Is there a complete gap above band 1 of an oblique lattice with plane group p1?

An atom in the infinite continuum has H = −∇² + V with

V = 0.4 cos x − 0.5 sin x − 0.2 cos y + 0.3 cos(x − y).

The coordinates are the phases bᵢ·r of the cell's reciprocal basis, so ∇² = ∂x² + 0.5∂x∂y + 2∂y², with energies in units of ħ²b₁²/2m. Reciprocal vectors G = (h, j) have integer entries, and |G|² = h² + 0.5hj + 2j². Bound Δ = min E₂(k) − max E₁(k), over the whole Brillouin zone of the primitive cell. Γ is the point k = 0.

Bounds are rounded outwards (lower ones down, upper ones up), and squared distances are rounded up. Percentages and bounds on Δ come from the printed numbers, unless marked “before rounding” or “by slope”.

Term by term V ≥ −(0.4×1 + 0.5×1 + 0.2×1 + 0.3×1) = −1.4, and subdividing the cell proves V ≥ v = −1.11. Treated as separate oscillators (uncertified), the wells give Δ ≈ 1.1.

well at (in units of π) | per primitive cell | V | curvatures κ | quanta √(2κ) | lowest level
(0.76, 1.85) | 1 | −1.10 | 0.613, 1.10 | 1.11, 1.48 | 0.20

Symmetry and time reversal leave 1/2 of the zone, a polygon with corners (4/31, −16/31), (−4/31, 16/31), (19/31, −14/31), (12/31, 14/31) and (12/31, −17/31), where |k|² ≤ 20/31. Plane waves up to a cutoff give upper bounds. On the rest H(k) ≥ d(G) = (|G| − |k|max)² − 1.11. If every d exceeds 1, subtracting Σ V|G⟩⟨G|V/(d − 1) over them (Schur) gives a lower matrix, whose levels below 1 are lower bounds at every k. Where a coarse search puts the edges, the two matrices give:

G² up to | waves | least d | E₁ at (1/2, −1/2) | E₂ at (0, 1/2)
5 | 13 | (√7 − 0.803)² − 1.11 ≈ 2.3 | [0.145, 0.156] | [0.454, 0.466]
10 | 27 | (√12.5 − 0.803)² − 1.11 ≈ 6.4 | [0.150026, 0.150116] | [0.460127, 0.460139]
20.5 | 51 | (√22.5 − 0.803)² − 1.11 ≈ 14.4 | [0.150048, 0.150050] | [0.460130, 0.460131]

With 51 waves, the symmetry points and corners show that Δ ≤ 0.461 − 0.15 = 0.311:

k | levels for V = 0 | E₁ | E₂
Γ | 0, 1 (×2) | [−0.217, −0.216] | [0.926, 0.927]
(1/2, 0) | 1/4 (×2) | [−0.157, −0.156] | [0.487, 0.488]
(0, 1/2) | 1/2 (×2) | [0.122, 0.123] | [0.460, 0.461]
(1/2, −1/2) | 5/8 (×2) | [0.150, 0.151] | [0.536, 0.537]
(4/31, −16/31) | 16/31 (×2) | [0.126, 0.127] | [0.470, 0.471]
(19/31, −14/31) | 20/31 (×3) | [0.136, 0.137] | [0.540, 0.541]

In between, use that H(k) − |k|² is affine in k. Cut the domain into six cells and freeze the lowest state of each centre. Its energy is at least E₁ and convex in k, so the corners prove E₁ ≤ 0.301:

corners | top Ritz value there
(0, 0), (−4/31, 16/31), (12/31, 14/31) | −0.152, 0.256, 0.301
(4/31, −16/31), (0, 0), (8/31, −1/31) | 0.279, −0.206, −0.165
(4/31, −16/31), (19/31, −14/31), (8/31, −1/31) | 0.278, 0.257, −0.139
(4/31, −16/31), (19/31, −14/31), (12/31, −17/31) | 0.195, 0.225, 0.154
(8/31, −1/31), (0, 0), (12/31, 14/31) | −0.182, −0.169, 0.299
(8/31, −1/31), (19/31, −14/31), (12/31, 14/31) | −0.149, 0.249, 0.253

For E₂, cut the domain afresh, and in each cell add to the lower matrix a large multiple of the projector on the centre's lowest state. That has rank one, so the least eigenvalue μ is still at most E₂. For any point c, μ − |k − c|² is concave in k, so its least value at the corners bounds the whole cell. With rounded entries this gives E₂ ≥ 0.044:

corners | μ there | c | squared distance to c | least difference
(0, 0), (−4/31, 16/31), (12/31, 14/31) | 0.904, 0.368, 0.466 | (0.03, 0.5) | 0.509, 0.025, 0.124 | 0.342
(4/31, −16/31), (0, 0), (8/31, −1/31) | 0.328, 0.923, 0.622 | (0.16, −0.41) | 0.026, 0.329, 0.314 | 0.302
(4/31, −16/31), (19/31, −14/31), (8/31, −1/31) | 0.357, 0.503, 0.637 | (0.19, −0.41) | 0.030, 0.174, 0.303 | 0.327
(4/31, −16/31), (19/31, −14/31), (12/31, −17/31) | 0.464, 0.521, 0.523 | (0.32, −0.49) | 0.041, 0.095, 0.010 | 0.423
(8/31, −1/31), (0, 0), (12/31, 14/31) | 0.637, 0.885, 0.435 | (0.35, 0.3) | 0.245, 0.355, 0.051 | 0.384
(8/31, −1/31), (19/31, −14/31), (12/31, 14/31) | 0.600, 0.453, 0.440 | (0.5, 0) | 0.065, 0.396, 0.396 | 0.044

Conversely, E₁ ≥ 0.15004822 at (1/2, −1/2) and E₂ ≤ 0.46013024 at (0, 1/2), so Δ ≤ 0.31008202. The slack is the distance to that, as a share of its size. Now bisect the worst cell repeatedly, each half keeping its parent's bound if that is better. Here the corner values and distances aren't rounded. For comparison, the last column uses only that √(E + 1.11) has slope at most 1 in k, with at least as many cells.

cells | max E₁ ≤ | min E₂ ≥ | Δ ≥ | slack | time | Δ ≥, by slope
3 + 3 | 0.368 | −0.200 | −0.568 | 283% | 15 ms | −3.491
6 + 6 | 0.301 | 0.052 | −0.249 | 180% | 39 ms | −2.249
24 + 24 | 0.214 | 0.404 | 0.190 | 39% | 0.2 s | −0.631
100 + 100 | 0.1513 | 0.4599 | 0.3086 | 0.48% | 0.8 s | −0.007
400 + 400 | 0.15004901 | 0.46013018 | 0.31008117 | 0.00027% | 3.4 s | 0.223

So 0.31008117 ≤ Δ ≤ 0.31008202, and the gap is complete. Before rounding, the cutoff's uncertainty in the two levels behind the upper bound makes up nearly all of this interval. Discarding the cells whose bounds rule them out puts the maximum within 0.071 of (1/2, −1/2) and the minimum within 0.043 of (0, 1/2), up to symmetry, so the gap is indirect. The oscillator estimate is about 3.5 times the gap.

The same proof at other depths gives:

V scaled by | max E₁ | min E₂ | Δ
0.25 | [0.551, 0.552] | [0.325, 0.326] | [−0.227, −0.225]
0.5 | [0.434, 0.436] | [0.390, 0.391] | [−0.046, −0.043]
0.75 | [0.298, 0.299] | [0.445, 0.446] | [0.146, 0.148]
1 | [0.15004822, 0.15004901] | [0.46013018, 0.46013024] | [0.31008117, 0.31008202]

The gap opens between 0.5 and 0.75 times this depth.